Order of two Bloch levels at Γ in a tetragonal lattice with space group P4nc

A particle in the infinite continuum has H = −∇² + V, with

V = −0.6 C₁ + 0.3 C₂ − C₃
C₁ = cos x cos z + cos y cos z
C₂ = sin 2x sin y − sin x sin 2y
C₃ = cos x cos y sin 2z

The coordinates are the phases bᵢ·r of the cell's reciprocal basis, so ∇² = ∂x² + ∂y² + 0.75∂z², with energies in units of ħ²b₁²/2m. Reciprocal vectors G = (h, j, l) have integer entries, and |G|² = h² + j² + 0.75l².

At Bloch vector k = (0, 0, 0), sector A is even under (x, y, z) → (−y + π, −x + π, z + π), and odd under (−x + π, y + π, z + π). Sector B is even under (−y + π, −x + π, z + π), and odd under (y + π, x + π, z + π). Bound their lowest levels, E_A and E_B, and Δ = E_B − E_A.

Bounds are rounded outwards (lower ones down, upper ones up), and each term in a sum's upper bound is rounded up. Percentages and bounds on Δ come from the printed numbers.

Term by term V ≥ −(0.6×2 + 0.3×2 + 1×1) = −2.8, and subdividing the cell proves V ≥ v = −1.93.

Sector A has symmetrized waves of kinetic energy 1, 2, 4, …, of which seven are needed.

function | kinetic energy t | mean square
f₁ = cos x − cos y | 1 | 1
f₂ = sin x sin y | 2 | 1/4
f₃ = cos x sin 2z − cos y sin 2z | 4 | 1/2
f₄ = cos 2x cos z − cos 2y cos z | 4.75 | 1/2
f₅ = sin 2x sin 2y | 8 | 1/4
f₆ = cos 2x cos y sin 2z − cos x cos 2y sin 2z | 8 | 1/4
f₇ = sin 3x sin y + sin x sin 3y | 10 | 1/2

C₁f₁ = (1/2) f₄
C₂f₁ = f₂ − f₅ + (1/2) f₇
C₃f₁ = −(1/2) f₃ + (1/2) f₆
Vf₁ = 0.3 f₂ + 0.5 f₃ − 0.3 f₄ − 0.3 f₅ − 0.5 f₆ + 0.15 f₇

So f₁ has energy θ = 1, and squared couplings (after normalization) w₂ = 0.3²/4 = 0.0225, w₃ = 0.5²/2 = 0.125, w₄ = 0.3²/2 = 0.045, w₅ = 0.3²/4 = 0.0225, w₆ = 0.5²/4 = 0.0625 and w₇ = 0.15²/2 = 0.01125. W = V − v is nonnegative with mean 1.93 in f₁, so Cauchy–Schwarz gives W ≥ |Wf₁⟩⟨Wf₁|/⟨f₁, Wf₁⟩ (Aronszajn). This rank-one term lifts the lowest level of −∇² + v from −0.93 to at least E, for any E between that and the next level, 0.07, at which Σ w/(t + v − E) ≤ 1.93²/(E + 0.93) − 1.93. At E = 0.05 the left side is 0.0225/0.02 + 0.125/2.02 + 0.045/2.77 + 0.085/6.02 + 0.01125/8.02 ≤ 1.125 + 0.062 + 0.017 + 0.015 + 0.002 = 1.221 and the right is at least 1.87, so E_A ≥ 0.05. V averages 0 in f₃, so f₁ + u f₃ has energy (1 + 0.5 u + 2 u²)/(1 + 0.5 u²), and u = −0.16 gives E_A ≤ 0.96.

Sector B starts at t = 1, 1.75, 1.75, …, of which ten are needed.

function | t | mean square
g₁ = sin x + sin y | 1 | 1
g₂ = sin(x − y) | 2 | 1/2
g₃ = sin(x + y) cos z | 2.75 | 1/4
g₄ = sin 2x − sin 2y | 4 | 1
g₅ = sin 2x cos z + sin 2y cos z | 4.75 | 1/2
g₆ = sin(2x + y) sin 2z + sin(x + 2y) sin 2z | 8 | 1/2
g₇ = sin(2x − y) sin 2z − sin(x − 2y) sin 2z | 8 | 1/2
g₈ = sin(2x − 2y) | 8 | 1/2
g₉ = sin(3x + y) − sin(x + 3y) | 10 | 1
g₁₀ = sin(3x − y) + sin(x − 3y) | 10 | 1

C₁g₁ = g₃ + (1/2) g₅
C₂g₁ = −(1/2) g₂ + (1/2) g₄ − (1/2) g₈ − (1/4) g₉ + (1/4) g₁₀
C₃g₁ = (1/4) g₆ + (1/4) g₇
Vg₁ = −0.15 g₂ − 0.6 g₃ + 0.15 g₄ − 0.3 g₅ − 0.25 g₆ − 0.25 g₇ − 0.15 g₈ − 0.075 g₉ + 0.075 g₁₀

Here θ = 1, and w₂ = 0.15²/2 = 0.01125, w₃ = 0.6²/4 = 0.09, w₄ = 0.15² = 0.0225, w₅ = 0.3²/2 = 0.045, w₆ = 0.25²/2 = 0.03125, w₇ = 0.25²/2 = 0.03125, w₈ = 0.15²/2 = 0.01125, w₉ = 0.075² = 0.005625 and w₁₀ = 0.075² = 0.005625. Now W has mean 1.93, and E = −0.19 lies between −0.93 and −0.18. The sum is 0.01125/0.26 + 0.09/1.01 + 0.0225/2.26 + 0.045/3.01 + 0.07375/6.26 + 0.01125/8.26 ≤ 0.044 + 0.090 + 0.010 + 0.015 + 0.012 + 0.002 = 0.173, against 1.93²/0.74 − 1.93 ≥ 3.103, so E_B ≥ −0.19. V averages 0 in g₃, so g₁ + u g₃ has energy (1 − 0.3 u + 0.6875 u²)/(1 + 0.25 u²), and u = 0.33 gives E_B ≤ 0.96.

So far −1.15 ≤ Δ ≤ 0.91, which leaves the order open. Now let P project on a sector's n functions of least kinetic energy, listed above or not. Ritz's upper bound ignores the rest. Schur's lower bound keeps the couplings to them, but lowers V to −1.93 among them. Aronszajn's lowers W = V + 1.93 ≥ 0 to WP(PWP)⁻¹PW, and also bounds the second level, which Temple's inequality needs.

sector | n | Ritz (upper) | Schur | Aronszajn | Temple | (upper − best lower)/splitting | time
A | 1 | 1.00 | 0.04 | 0.05 | no bound | 1.6×10⁴% | 3 ms
A | 4 | 0.938 | 0.896 | 0.897 | 0.796 | 696% | 3 ms
A | 9 | 0.927 | 0.907 | 0.908 | 0.831 | 323% | 4 ms
A | 20 | 0.91327 | 0.91275 | 0.91275 | 0.90857 | 8.8% | 5 ms
A | 44 | 0.912848 | 0.912834 | 0.912835 | 0.912637 | 0.22% | 9 ms
A | 98 | 0.91283632 | 0.91283625 | 0.91283625 | 0.91283470 | 0.0012% | 21 ms
B | 1 | 1.00 | −0.19 | −0.19 | no bound | 2.0×10⁴% | 4 ms
B | 3 | 1.00 | 0.00 | 0.05 | no bound | 1.6×10⁴% | 4 ms
B | 9 | 0.933 | 0.890 | 0.892 | 0.678 | 696% | 4 ms
B | 21 | 0.920 | 0.902 | 0.903 | 0.762 | 289% | 6 ms
B | 49 | 0.90710 | 0.90692 | 0.90692 | 0.90370 | 3.1% | 12 ms
B | 111 | 0.9069534 | 0.9069467 | 0.9069468 | 0.9067343 | 0.11% | 31 ms
B | 245 | 0.90694735 | 0.90694734 | 0.90694734 | 0.90694706 | 0.00017% | 0.1 s

Hence −0.00588898 ≤ Δ ≤ −0.00588890, and B is lower. Among all the levels at this k (uncertified), E_A is band 6 and E_B is shared by bands 4 and 5.

First-order perturbation theory gives Δ = 0, missing the splitting. Second order gives 1 − 0.0225/1 − 0.125/3 − 0.045/3.75 − 0.085/7 − 0.01125/9 ≈ 0.91044 for A, which is provably too low, by about 41% of |Δ|. For B it gives 1 − 0.01125/1 − 0.09/1.75 − 0.0225/3 − 0.045/3.75 − 0.07375/7 − 0.01125/9 ≈ 0.90604, which is provably too low, by about 15% of |Δ|.

Against E_A ≈ 0.91284, at n = 9 the Ritz value, 0.92643, is 0.01359 too high and the Schur bound, 0.90784, is 0.00500 too low. The omitted part of the state has mean kinetic energy 8.1 and mean potential −0.04 (uncertified), where the bound assumes −1.93. Giving every omitted function the least of their kinetic energies, 5.75, makes the Schur bound 0.89255, which multiplies its error by 4.1. Using the floor −2.8 instead makes the Schur bound 0.90403, which multiplies its error by 1.8.